Zero-point energy of ²⁴Mg²⁰⁹Bi from local energies

The ⁴Σ⁻ state of ²⁴Mg²⁰⁹Bi, not rotating and with electron spin ignored, is modelled in cm⁻¹ on the whole line by

H = −2.539 d²/dx² + V, V = 2937y² + 730y³ + 180y⁴, y = 1 − e⁻ˣ < 1.

Here x = 1.8(r − 2.981) for a bond length r in Å, and the reduced mass 21.516 u gives the kinetic coefficient K = 2.539. V was fitted to B3LYP/def2-TZVPP energies from 2.66 to 3.58 Å (rms error 0.8 cm⁻¹ about its unrounded minimum) and made to keep a single well outside that range; the rounded numbers define H.

Enclose the lowest eigenvalue E₀, and test the spectroscopic formulas for ²⁴Mg²⁰⁹Bi against it. All claims are about this model, not about experiment.

Bounds, including any figure marked "at least", are rounded outwards (lower ones down, upper ones up). Slacks and percentages come from the printed numbers.

Expanding, V = 2937(x² − 0.7514x³ + 0.2718x⁴ + …). Perturbation theory then gives levels Y₀₀ + ωₑ(v + ½) − ωₑxₑ(v + ½)², with ωₑ = 2√(2.539·2937) = 172.70834, ωₑxₑ = 1.65308 and Dunham's constant Y₀₀ = −0.05484.

A Morse curve D(y − η)² has levels (2v + 1)√(KD)(1 − η) − K(v + ½)². With D = 2210.6 and η = −0.0064, V minus that curve is about −0.09055 − 28.3y + 726.4y² + 730y³ + 180y⁴, which is at least −0.361 (lowest at y = 0.019). So

E₀ ≥ √(2.539·2210.6)·1.0064 − 2.539/4 − 0.361 ≥ 74.40.

For A = d/dx + W(y), H = K A†A + U with U = V − KW² + K(1 − y)dW/dy, so E₀ ≥ min U. A linear W repeats the Morse comparison. A term wy² in W would cancel the 730y³ at w ≈ 4.23, and keeps U bounded below for |w| < √(180/2.539) = 8.42. Take

W = −0.3756 + 33.956y + 4.215y²,
U ≈ 85.8561 − 0.04634y − 3.857y² + 3.214y³ + 134.9y⁴.

U has minima 85.8283 at y = −0.126 and 85.8282 at y = 0.114, so E₀ ≥ 85.828. That removes 99% of the Morse bound's slack. It is still 0.059 under the best upper bound below, 85.8872503. In an uncertified grid solution the discarded K⟨A†A⟩ accounts for 0.00013 cm⁻¹, and the rest is the mean of U above the bound.

From above, take φ = exp(−33.68x − 34e⁻ˣ). Integrating by parts, 68⟨yⁿ⁺¹⟩ = (0.64 − n)⟨yⁿ⟩ + n⟨yⁿ⁻¹⟩, so ⟨y⟩ = 0.009412, ⟨y²⟩ = 0.0146561, ⟨y³⟩ = −1.63×10⁻⁵ and ⟨y⁴⟩ = 0.0006472. The kinetic energy is 2.539·33.68/2, and

E₀ ≤ ⟨H⟩ ≈ 42.7568 + 43.0448 − 0.0119 + 0.1165, at most 85.907.

The local energy Hφ/φ ≈ 86.066 − 31.08y + 1.916y² + 730y³ + 180y⁴ has variance σ² = 9.9575. Also V ≥ 2238(y + 0.02)² − 3.6, which puts E₁ above 221.3. Temple's inequality, E₀ ≥ ⟨H⟩ − σ²/(E₁ − ⟨H⟩), then lowers ⟨H⟩ by 9.9575/(221.3 − 85.907) ≈ 0.0735, to E₀ ≥ 85.832.

Now multiply φ by a polynomial F(y). Any positive ψ gives Barta's bound E₀ ≥ min Hψ/ψ, which is the factorization with W = −ψ′/ψ; a linear program chooses F for it. Temple's bound uses the F of lowest energy (Ritz's). Each slack is the distance below 85.8872503, relative to the anharmonic shift |E₀ − ωₑ/2| = 0.467.

degree ≤ | Barta | slack | Temple | slack | Ritz (upper) | time
0 | −4937.50 | 1080000% | 85.832 | 12% | 85.907 | 200 ms
2 | −2296.80 | 510000% | 85.837 | 11% | 85.906 | 300 ms
4 | −696.02 | 167000% | 85.88687 | 0.081% | 85.887313 | 500 ms
6 | 64.88 | 4500% | 85.8872468 | 0.00075% | 85.8872508 | 600 ms
8 | 85.8855 | 0.37% | 85.8872500 | 6.4×10⁻⁵% | 85.8872503 | 1.0 s

Barta's certificate for degree ≤ 6 is F = 1 + 0.4y + 3.22y² + 15.6y³ + 34.18y⁴ + 26.963y⁵ + 7.532y⁶. Its local energy dips to 65.391 at y = −2.863, 65.339 at y = −1.300, 64.888 at y = −0.347 and 64.915 at y = 0.056, while φ has an rms width of 0.12 in y. Sturm's theorem shows that neither F nor (H − 64.88)(Fφ)/φ has a root with y ≤ 1.

Barta's bound passes Temple's for φ alone at degree 8. For ²⁴Mg²⁰⁹Bi the best enclosure is 85.8872500 ≤ E₀ ≤ 85.8872503 cm⁻¹. Hence ωₑ/2 = 86.354 is too high by at least 0.46, ωₑ/2 − ωₑxₑ/4 = 85.9409 is too high by at least 0.053 and ωₑ/2 − ωₑxₑ/4 + Y₀₀ = 85.88606 is too low by at least 0.0011.

Gaps and ratios use the printed bounds unless stated. Intermediate decimals and uncertified values are each rounded from full precision. The final lower bound is the table's at degree 8, and the worked certificates are lower rungs.